A sum of squares for a multi-spin Ising model in a transverse field on an open chain of five sites

Each site has a spin ½ with Pauli matrices X, Y, Z, and a string is a product of these. Enclose the lowest eigenvalue E₀ of
  (a) H = −Z₃Z₄Z₅ − 3Z₁Z₂Z₃ − 3Z₂Z₃Z₄ − 5X₁ − 2X₂ − 2X₃ − 2X₄ − 2X₅
  (b) H = −Z₃Z₄Z₅ − Z₁Z₂Z₃ − 2Z₂Z₃Z₄ − X₁ − 2X₂ − X₃ − 2X₄ − X₅

Bounds are rounded outwards (lower ones down, upper ones up). Unless stated otherwise, percentages come from the rounded numbers as printed.

(a) Giving each term its own lowest eigenvalue, E₀ ≥ −20. The aim is to write the energy as a constant plus squares A†A, whose means cannot be negative. In A†A, two strings with real coefficients leave a cross term only if they commute, and a relative factor i reverses that. Take
  A₁ = 2Z₁Z₂Z₃ + 3X₂ − 3X₄
    A₁² = 22 − 12Z₁Z₂Z₃X₄ − 18X₂X₄
  A₂ = 6 − 3Z₃Z₄Z₅ − 6X₅ + iY₃Z₄Z₅ + iZ₃Y₄Z₅
    A₂†A₂ = 83 − 36Z₃Z₄Z₅ − 72X₅ − 6X₃ − 6X₄ − 12Y₃Z₄Y₅ − 12Z₃Y₄Y₅ + 2X₃X₄
  A₃ = 11 − 2Z₁Z₂Z₃ − 5Z₂Z₃Z₄ − 3X₂ − 3X₃ − 3X₄ − 2iZ₃Z₄Y₅
    A₃†A₃ = 181 − 44Z₁Z₂Z₃ − 110Z₂Z₃Z₄ − 66X₂ − 66X₃ − 66X₄ + 20Z₁Z₄ + 12Z₁Z₂Z₃X₄ + 18X₂X₃ + 18X₂X₄ + 18X₃X₄ + 12Y₃Z₄Y₅ + 12Z₃Y₄Y₅
  A₄ = Z₄ − 10Z₁ + 9iY₁ + 3Z₂Z₃
    A₄†A₄ = 191 − 20Z₁Z₄ + 6Z₂Z₃Z₄ − 180X₁ − 60Z₁Z₂Z₃
Let W = A₁² + A₂†A₂ + A₃†A₃ + A₄†A₄, and compare it with the energy term by term:
operator | coefficient in W | in 36H
Z₃Z₄Z₅ | −36 | −36
Z₁Z₂Z₃ | −44 − 60 = −104 | −108
Z₂Z₃Z₄ | −110 + 6 = −104 | −108
X₁ | −180 | −180
X₂ | −66 | −72
X₃ | −6 − 66 = −72 | −72
X₄ | −6 − 66 = −72 | −72
X₅ | −72 | −72
Z₁Z₂Z₃X₄ | −12 + 12 = 0 | 0
X₂X₄ | −18 + 18 = 0 | 0
Y₃Z₄Y₅ | −12 + 12 = 0 | 0
Z₃Y₄Y₅ | −12 + 12 = 0 | 0
X₃X₄ | 2 + 18 = 20 | 0
Z₁Z₄ | 20 − 20 = 0 | 0
X₂X₃ | 18 | 0
1 | 22 + 83 + 181 + 191 = 477 | 0
So 36H = W − 477 − 4Z₁Z₂Z₃ − 4Z₂Z₃Z₄ − 6X₂ − 20X₃X₄ − 18X₂X₃. As ⟨W⟩ ≥ 0 and no string's mean exceeds 1 in size, E₀ ≥ (−477 − 4 − 4 − 6 − 20 − 18)/36 = −529/36 ≥ −14.6945.

For an upper bound, start from the state with X₁ = X₂ = X₃ = X₄ = X₅ = 1. With c = cos θ and s = sin θ, U = exp(iθG/2) has U†PU = cP + i·sPG if P anticommutes with G. Apply U in turn for
  G = Y₂Z₃Z₄, c₁ = 15/17, s₁ = 8/17
  G = Y₁Z₂Z₃, c₂ = 12/13, s₂ = 5/13
Only products of the fixed strings have nonzero means in the starting state, so ⟨Z₃Z₄Z₅⟩ = 0, ⟨Z₁Z₂Z₃⟩ = s₂ = 5/13, ⟨Z₂Z₃Z₄⟩ = s₁ = 8/17, ⟨X₁⟩ = c₂ = 12/13, ⟨X₂⟩ = ⟨X₃⟩ = c₁c₂ = 180/221, ⟨X₄⟩ = c₁ = 15/17, ⟨X₅⟩ = 1. This gives ⟨H⟩ = −3·(5/13) − 3·(8/17) − 5·(12/13) − 2·(180/221) − 2·(180/221) − 2·(15/17) − 2 = −3139/221 ≤ −14.2036.

Hence −14.6945 ≤ E₀ ≤ −14.2036, a gap of 3.5% of the trial energy's depth below the spectrum's mean (at 0). Numerically (uncertified) E₀ ≈ −14.3449, so the lower bound has 71% of the slack. Of the unrounded lower bound's slack in the ground state, in shares rounded to add up, the squares in turn hold 19%, 4%, 16%, 2%, and the leftover terms 59%.

(b) Term by term, E₀ ≥ −11. H is unchanged by the site permutation (1 5)(2 4). Average the ground state over the group that this generates, and write ≃ between operators that then have equal means. Then H ≃ −2Z₁Z₂Z₃ − 2Z₂Z₃Z₄ − 2X₁ − 4X₂ − X₃. Take
  A₁ = 3 − 3X₅ − Z₂Z₅
    A₁² = 19 − 18X₅ − 6Z₂Z₅ ≃ 19 − 18X₁ − 6Z₁Z₄
  A₂ = 2 − 6Z₂Z₃Z₄ + iZ₂Y₃Z₄ + 4iZ₂Z₃Y₄ + 2Z₂Z₅
    A₂†A₂ = 61 − 24Z₂Z₃Z₄ + 8Z₂Z₅ − 12X₃ − 48X₄ − 24Z₃Z₄Z₅ + 8X₃X₄ ≃ 61 − 24Z₂Z₃Z₄ + 8Z₁Z₄ − 12X₃ − 48X₂ − 24Z₁Z₂Z₃ + 8X₂X₃
Let W = 4A₁² + 3A₂†A₂:
operator | in W | in 36H
Z₁Z₂Z₃ | 3·(−24) = −72 | −72
Z₂Z₃Z₄ | 3·(−24) = −72 | −72
X₁ | 4·(−18) = −72 | −72
X₂ | 3·(−48) = −144 | −144
X₃ | 3·(−12) = −36 | −36
Z₁Z₄ | 4·(−6) + 3·8 = 0 | 0
X₂X₃ | 3·8 = 24 | 0
1 | 4·19 + 3·61 = 259 | 0
So 36H ≃ W − 259 − 24X₂X₃. Thus E₀ ≥ (−259 − 24)/36 = −283/36 ≥ −7.8612.

For an upper bound, start from the state with X₁ = X₂ = X₃ = X₄ = X₅ = 1. Apply U in turn for
  G = Y₂Z₃Z₄, c₁ = 12/13, s₁ = 5/13
  G = Z₃Z₄Y₅, c₂ = 24/25, s₂ = 7/25
  G = Y₁Z₂Z₃, c₃ = 24/25, s₃ = 7/25
Then ⟨Z₃Z₄Z₅⟩ = s₂ = 7/25, ⟨Z₁Z₂Z₃⟩ = s₃ = 7/25, ⟨Z₂Z₃Z₄⟩ = s₁ = 5/13, ⟨X₁⟩ = c₃ = 24/25, ⟨X₂⟩ = c₁c₃ = 288/325, ⟨X₃⟩ = c₁c₂c₃ = 6912/8125, ⟨X₄⟩ = c₁c₂ = 288/325, ⟨X₅⟩ = c₂ = 24/25. This gives ⟨H⟩ = −7/25 − 7/25 − 2·(5/13) − 24/25 − 2·(288/325) − 6912/8125 − 2·(288/325) − 24/25 ≤ −7.6445.

Hence −7.8612 ≤ E₀ ≤ −7.6445, a gap of 2.8% of the trial energy's depth below the spectrum's mean (at 0). Numerically E₀ ≈ −7.6744, so the lower bound has 86% of the slack. The squares hold 39%, 44%, and the leftover terms 17%.